Binary alloy on the body-centred tetragonal lattice, with V₁, V₂ and W

The infinite body-centred tetragonal lattice consists of the integer points (x, y, z) with all three coordinates even or all odd, with metric R² = x² + y² + 3z². Each site has an occupation n = 0 or 1, and H = Σ V nᵢnⱼ + Σ W nᵢnⱼnₖ, counting each pair once, with couplings labelled by symmetry class. A solute atom has n = 1, and a host atom n = 0. W acts on every image of the right triangle (0,0,0), (2,0,0), (0,2,0) (4 per site).

class | R² | example | pairs per site
1 | 4 | (0,0,0) to (2,0,0) | 2
2 | 5 | (0,0,0) to (1,1,1) | 4

Bound the least energy per site E₀ at each concentration θ from 0 to 1, for (V₁, V₂, W) = (3, 2, −1), (6, 4, −1), (12, 3, 4), (20, 15, 3) and (3, 2, 1).

With spatial averages θ = ⟨n⟩, P = ⟨nᵢnⱼ⟩ and T = ⟨nᵢnⱼnₖ⟩, the energy per site is E = 2V₁P₁ + 4V₂P₂ + 4WT. An inequality that holds in every state of a small cluster can be averaged over all the cluster's symmetry images. That makes it a linear constraint on these moments in any configuration, periodic or not. Below, a, b, c, … are the values on a cluster's sites, in order, and brackets give the classes of their pairs. Coexisting domains of two structures attain the chord between their points (θ, E). Kanamori's method proves a chord to be E₀ by writing E minus the chord as a sum of nonnegative terms.

For (3, 2, −1), E = 6P₁ + 8P₂ − 4T. A search of periodic cells suggests these structures, with moments (θ, P₁, P₂, T):
I: the pure host; (0, 0, 0, 0); E = 0
II: solute atoms only where x + y + z ≡ 0 mod 4 (4-site cell, space group I4/mmm); (1/4, 0, 0, 0); E = 0
III: solute atoms only where x ≡ 0 mod 2 (2-site cell, space group P4/mmm); (1/2, 1/2, 0, 1/2); E = 1
IV: host atoms only where x + y + z ≡ 0 mod 4 (4-site cell, space group I4/mmm); (3/4, 1/2, 1/2, 1/2); E = 5
V: the pure solute; (1, 1, 1, 1); E = 10

On the right triangle a (0,0,0), b (2,0,0), c (0,2,0) [ab, ac in class 1; abc in T], ⟨ab(1−c) + ac(1−b)⟩ = 2P₁ − 2T, so L₁ = P₁ − T ≥ 0.
Chord I–II is exact, as E = 4L₁ + 2P₁ + 8P₂ ≥ 0.
On the tetrahedron a (0,0,0), b (2,0,0), c (1,−1,1), d (1,1,1) [ab, cd in class 1; ac, ad, bc, bd in 2], the integer N = a+b+c+d has ⟨N⟩ = 4θ and ⟨N²⟩ = 4θ + 4P₁ + 8P₂, so (N−1)(N−2) ≥ 0 gives L₂ = 1 − 4θ + 2P₁ + 4P₂ ≥ 0.
Chord II–III is exact, as E − (4θ − 1) = 4L₁ + L₂ + 4P₂ ≥ 0.
On (0,0,0), (1,1,1) [in class 2], L₃ = ⟨(1−a)(1−b)⟩ = 1 − 2θ + P₂ ≥ 0.
On the sites of L₂, N = a+b+c+d has ⟨N⟩ = 4θ and ⟨N²⟩ = 4θ + 4P₁ + 8P₂, so (N−2)(N−3) ≥ 0 gives L₄ = 3 − 8θ + 2P₁ + 4P₂ ≥ 0.
Chord III–IV is exact, as E − (16θ − 7) = 4L₁ + 4L₃ + L₄ ≥ 0.
On (0,0,0), (2,0,0) [in class 1], L₅ = ⟨(1−a)(1−b)⟩ = 1 − 2θ + P₁ ≥ 0.
Chord IV–V is exact, as E − (20θ − 10) = 4L₁ + 8L₃ + 2L₅ ≥ 0.

The formation energies E − 10θ are −5/2 (II), −4 (III) and −5/2 (IV). A linear program at fixed θ also bounds E₀, starting from the range that the one-site moment leaves each term alone (Fréchet's inequalities). The table gives its bound at the θ of II, III and IV as larger clusters are admitted, and the worst gap there, relative to the 2 by which III beats a random arrangement with the same θ, which has E = 3.

θ | 1/4 | 1/2 | 3/4 | gap
each term alone (Fréchet) | −1 | −2 | 4 | 150%
plus L on ≤ 3 sites | 0 | 0 | 5 | 50%
plus L on ≤ 4 sites | 0 | 1 | 5 | 0

For (6, 4, −1), E = 12P₁ + 16P₂ − 4T. The candidates are:
I: θ = 0, E = 0
II: θ = 1/4, E = 0
VI: solute atoms only where x − y ≡ 0 mod 4 (2-site cell, space group Cmmm); (1/2, 0, 1/4, 0); E = 4
IV: θ = 3/4, E = 12
V: θ = 1, E = 24

Chord I–II is exact, as E = 4L₁ + 8P₁ + 16P₂ ≥ 0.
Chord II–VI is exact, as E − (16θ − 4) = 4L₁ + 4L₂ ≥ 0.
Chord VI–IV is exact, as E − (32θ − 12) = 4L₁ + 4L₄ ≥ 0.
Chord IV–V is exact, as E − (48θ − 24) = 4L₁ + 16L₃ + 8L₅ ≥ 0.
The formation energies E − 24θ are −6 (II), −8 (VI) and −6 (IV). At θ = 1/2 the linear program's bound, with Fréchet's inequalities always kept, drops from 4 to 2 without L₁. No other single L matters there.

For (12, 3, 4), E = 24P₁ + 12P₂ + 16T. The candidates are:
I: θ = 0, E = 0
II: θ = 1/4, E = 0
VI: θ = 1/2, E = 3
VII: host atoms only where x + y + z ≡ 0 mod 3 (3-site cell, space group C2/m); (2/3, 1/3, 5/12, 1/6); E = 47/3
VIII: host atoms only at (0,0,0), with periods (1,1,1), (3,−1,−1), (−1,3,−1) (4-site cell, space group C2/m); (3/4, 1/2, 9/16, 1/4); E = 91/4
IX: host atoms only where 2x + y ≡ 0 mod 5 (5-site cell, space group I4/m); (4/5, 3/5, 3/5, 2/5); E = 28
V: θ = 1, E = 52

Chord I–II is exact, as E = 24P₁ + 12P₂ + 16T ≥ 0.
Chord II–VI is exact, as E − (12θ − 3) = 3L₂ + 18P₁ + 16T ≥ 0.
On the square a (0,0,0), b (2,0,0), c (0,2,0), d (2,2,0), add these lines, whose means follow the arrows:
  −(a + b + c + d) → −4θ
  abc + abd + acd + bcd → 4T
Over 2⁴ states the least sum is −2, so L₆ = 1 − 2θ + 2T ≥ 0.
Chord VI–VII is exact, as E − (76θ − 35) = 3L₄ + 18L₅ + 8L₆ ≥ 0.
On a (0,0,0), b (2,0,0), c (0,2,0), d (2,2,0), e (1,1,1), add:
  −3(a + b + c + d) − 6e → −18θ
  2(ae + be + ce + de) → 8P₂
  abc + abd + acd + bcd → 4T
Over 2⁵ states the least sum is −8, so L₇ = 4 − 9θ + 4P₂ + 2T ≥ 0.
Chord VII–VIII is exact, as E − (85θ − 41) = 24L₅ + 5L₆ + 3L₇ ≥ 0.
On the sites of L₁, L₈ = ⟨a(1−b)(1−c)⟩ = θ − 2P₁ + T ≥ 0.
Chord VIII–IX is exact, as E − (105θ − 56) = 44L₅ + 3L₇ + 10L₈ ≥ 0.
Chord IX–V is exact, as E − (120θ − 68) = 12L₃ + 56L₅ + 16L₈ ≥ 0.
The formation energies E − 52θ are −13 (II), −23 (VI), −19 (VII), −65/4 (VIII) and −68/5 (IX).

For (20, 15, 3), E = 40P₁ + 60P₂ + 12T. The candidates are:
I: θ = 0, E = 0
II: θ = 1/4, E = 0
VI: θ = 1/2, E = 15
VII: θ = 2/3, E = 121/3
X: host atoms only where 3x − y ≡ 0 mod 8 (4-site cell, space group Immm); (3/4, 1/2, 1/2, 3/8); E = 109/2
IX: θ = 4/5, E = 324/5
V: θ = 1, E = 112

Chord I–II is exact, as E = 40P₁ + 60P₂ + 12T ≥ 0.
Chord II–VI is exact, as E − (60θ − 15) = 15L₂ + 10P₁ + 12T ≥ 0.
Chord VI–VII is exact, as E − (152θ − 61) = 15L₄ + 10L₅ + 6L₆ ≥ 0.
Chord VII–X is exact, as E − (170θ − 73) = 9L₄ + 22L₅ + 6L₇ ≥ 0.
Chord X–IX is exact, as E − (206θ − 100) = 36L₃ + 40L₅ + 6L₇ ≥ 0.
Chord IX–V is exact, as E − (236θ − 124) = 60L₃ + 64L₅ + 12L₈ ≥ 0.
The formation energies E − 112θ are −28 (II), −41 (VI), −103/3 (VII), −59/2 (X) and −124/5 (IX).

For (3, 2, 1), E = 6P₁ + 8P₂ + 4T. The candidates are:
I: θ = 0, E = 0
II: θ = 1/4, E = 0
VI: θ = 1/2, E = 2
VII: θ = 2/3, E = 6
IX: θ = 4/5, E = 10
V: θ = 1, E = 18

Chord I–II is exact, as E = 6P₁ + 8P₂ + 4T ≥ 0.
Chord II–VI is exact, as E − (8θ − 2) = 2L₂ + 2P₁ + 4T ≥ 0.
Chord VI–VII is exact, as E − (24θ − 10) = 2L₄ + 2L₅ + 2L₆ ≥ 0.
Chord VII–IX is exact, as E − (30θ − 14) = 6L₅ + 2L₇ ≥ 0.
Chord IX–V is exact, as E − (40θ − 22) = 8L₃ + 14L₅ + 4L₈ ≥ 0.
The formation energies E − 18θ are −9/2 (II), −7 (VI), −6 (VII) and −22/5 (IX).

The searches whose results were kept took 0.09 s, with candidate clusters and inequalities already listed.